Closed-form bounds for a benzenoid C₃₁H₁₇ radical of eight rings in the Hubbard model

The molecule is C₃₁H₁₇, with the SMILES [CH]1C=C2C3=CC4=CC=CC=C4C4=C3C(=CC=C4)C3=C2C2=C1C1=CC=CC=C1C=C2C=C3. Its 31 carbons, numbered in that order, have one π orbital each, and the 38 bonds are 1–2–…–17, 18–19–…–31, 1–21, 3–19, 4–13, 6–11, 12–17, 14–18, 18–31, 20–29 and 22–27. The Hamiltonian is H = −t Σ hᵢⱼ + U Σ nᵢ↑nᵢ↓, where hᵢⱼ = Σσ (c†ᵢσ cⱼσ + h.c.) hops along a bond. Here t = 1 and U = 8, so energies are in units of t.

We bracket E₀, the lowest energy of this finite lattice model with 31 π electrons, from the bond graph and its spectrum. Working figures are rounded, while bounds come from interval arithmetic.

Bounds are rounded outwards (lower ones down, upper ones up), and working figures to the nearest. Gaps and percentages come from the printed bounds.

The graph is bipartite, with the 16 atoms 1, 3, 5, 7, 9, 11, 13, 15, 17, 18, 20, 22, 24, 26, 28 and 30 on one sublattice and 15 on the other, so by Lieb's theorem the ground state has spin 1/2. Its adjacency matrix A has one zero eigenvalue, and the others are ±x, where y = x² solves y¹⁵ − 38y¹⁴ + 644y¹³ − … − 5591 = 0. So x = 2.65323, 2.43844, 2.17015, 1.95552, 1.86430, 1.63036, 1.53378, 1.27200, 1.24258, 1.15255, 1 (twice), 0.82717, 0.73726 and 0.52585. Dropping the repulsion gives E₀ ≥ −2Σx ≥ −44.007.

At half filling the repulsion equals 4Σ(nᵢ − 1)². Give each atom all of its repulsion and half of each hop. Its d neighbours act as one orbital with hopping √d/2, so that star's lowest energy is 2 − √(4 + d). With 17 of degree 2 and 14 of degree 3, E₀ ≥ −17×0.4495 − 14×0.6458 = −16.6827.

Langer and Mattis's bound splits H − 62 by spin, into two copies of Tσ + 2Σsᵢ(nᵢσ − ½), where Tσ is one spin's hopping and sᵢ = 2nᵢ,−σ − 1 = ±1 is conserved. With s the diagonal matrix of those signs, each is at least −½tr√(A² + 4 − 2(As + sA)). Changing sign on one sublattice reverses only the last term, so by concavity it can be dropped:
E₀ ≥ 62 − tr√(A² + 4) ≈ 62 − 2(3.3226 + 3.1537 + 2.9512 + 2.7972 + 2.7342 + 2.5803 + 2.5204 + 2.3702 + 2.3546 + 2.3083 + 2×2.2361 + 2.1643 + 2.1316 + 2.0680) − 2 = −15.8576, and the certified bound is E₀ ≥ −15.858.

Counting closed walks avoids the eigenvalues. From tr A² = 76, Jensen's inequality gives E₀ ≥ 62 − 31√(76/31 + 4) ≥ −16.741. The graph has 38 bonds, 59 two-bond paths, 94 three-bond paths, 14 three-armed stars and eight 6-cycles, so tr A⁴ = 2×38 + 4×59 = 312 and tr A⁶ = 2×38 + 12×59 + 6×94 + 12×14 + 12×8 = 1612. The Gauss rule with these moments of y = x² has nodes at the roots of 974y² − 6565y + 6292, 1.1570 and 5.5832, with weights 21.9330 and 9.0670. It can only overestimate √(y + 4), whose fourth derivative is negative, so E₀ ≥ −15.877, which recovers 98% of the 0.883 that Jensen lost.

For upper bounds, let the two spins fill the negative levels of −A with opposite staggered potentials ±Δ. At Δ = 3.7, with ω = √(x² + Δ²), each eigenvalue ±x contributes −x²/ω to the hopping energy and Δ/ω to the total staggered moment.

x | eigenvalues | ω | x²/ω | Δ/ω
2.65323 | 2 | 4.55298 | 1.54616 | 0.81265
2.43844 | 2 | 4.43125 | 1.34183 | 0.83498
2.17015 | 2 | 4.28947 | 1.09793 | 0.86258
1.95552 | 2 | 4.18498 | 0.91376 | 0.88411
1.86430 | 2 | 4.14314 | 0.83888 | 0.89304
1.63036 | 2 | 4.04328 | 0.65741 | 0.91510
1.53378 | 2 | 4.00531 | 0.58734 | 0.92377
1.27200 | 2 | 3.91254 | 0.41354 | 0.94568
1.24258 | 2 | 3.90308 | 0.39559 | 0.94797
1.15255 | 2 | 3.87535 | 0.34277 | 0.95475
1.00000 | 4 | 3.83275 | 0.26091 | 0.96536
0.82717 | 2 | 3.79133 | 0.18047 | 0.97591
0.73726 | 2 | 3.77274 | 0.14407 | 0.98072
0.52585 | 2 | 3.73718 | 0.07399 | 0.99005
0.00000 | 1 | 3.70000 | 0.00000 | 1.00000

The hopping energy is −18.11112, and the moment per atom is m = 0.925937. Each atom's double occupancy is (1 − mᵢ²)/4, and uneven moments only lower the total, so this spin-density wave's repulsion is at most 62(1 − m²) ≈ 8.84372, and E₀ ≤ −9.267. A self-consistent unrestricted determinant reaches −9.279, with |n↑ − n↓| = 0.94 (1, 2, 5, 7, 8, 9, 10, 15, 16, 17, 23, 24, 25, 26, 28, 30, 31) and 0.91 (3, 4, 6, 11, 12, 13, 14, 18, 19, 20, 21, 22, 27, 29) on the atoms in brackets.

A product of singlets puts the six-electron ground state on the hexagons {1, 2, 3, 19, 20, 21}, {6, 7, 8, 9, 10, 11}, {12, 13, 14, 15, 16, 17} and {22, 23, 24, 25, 26, 27} (at most −2.0481 each) and the two-electron one on 4–5, 18–31 and 29–30 (4 − √20 = −0.4721 each), and leaves one electron on atom 28. The other 11 bonds average to zero, so E₀ ≤ −9.608.

With the product of singlets, −15.858 ≤ E₀ ≤ −9.608, a gap of 65% of that state's binding energy from separate atoms. The ground state is also a trial state at any other U′, with energy E₀ + (U′ − 8)D, where D = Σ⟨nᵢ↑nᵢ↓⟩. Langer and Mattis's bound is −27.696 at U′ = 3 and −5.820 at U′ = 25.5, so (−5.820 + 9.608)/17.5 ≤ D ≤ (−9.608 + 27.696)/5. The mean double occupancy D/31 therefore lies between 0.006 and 0.117.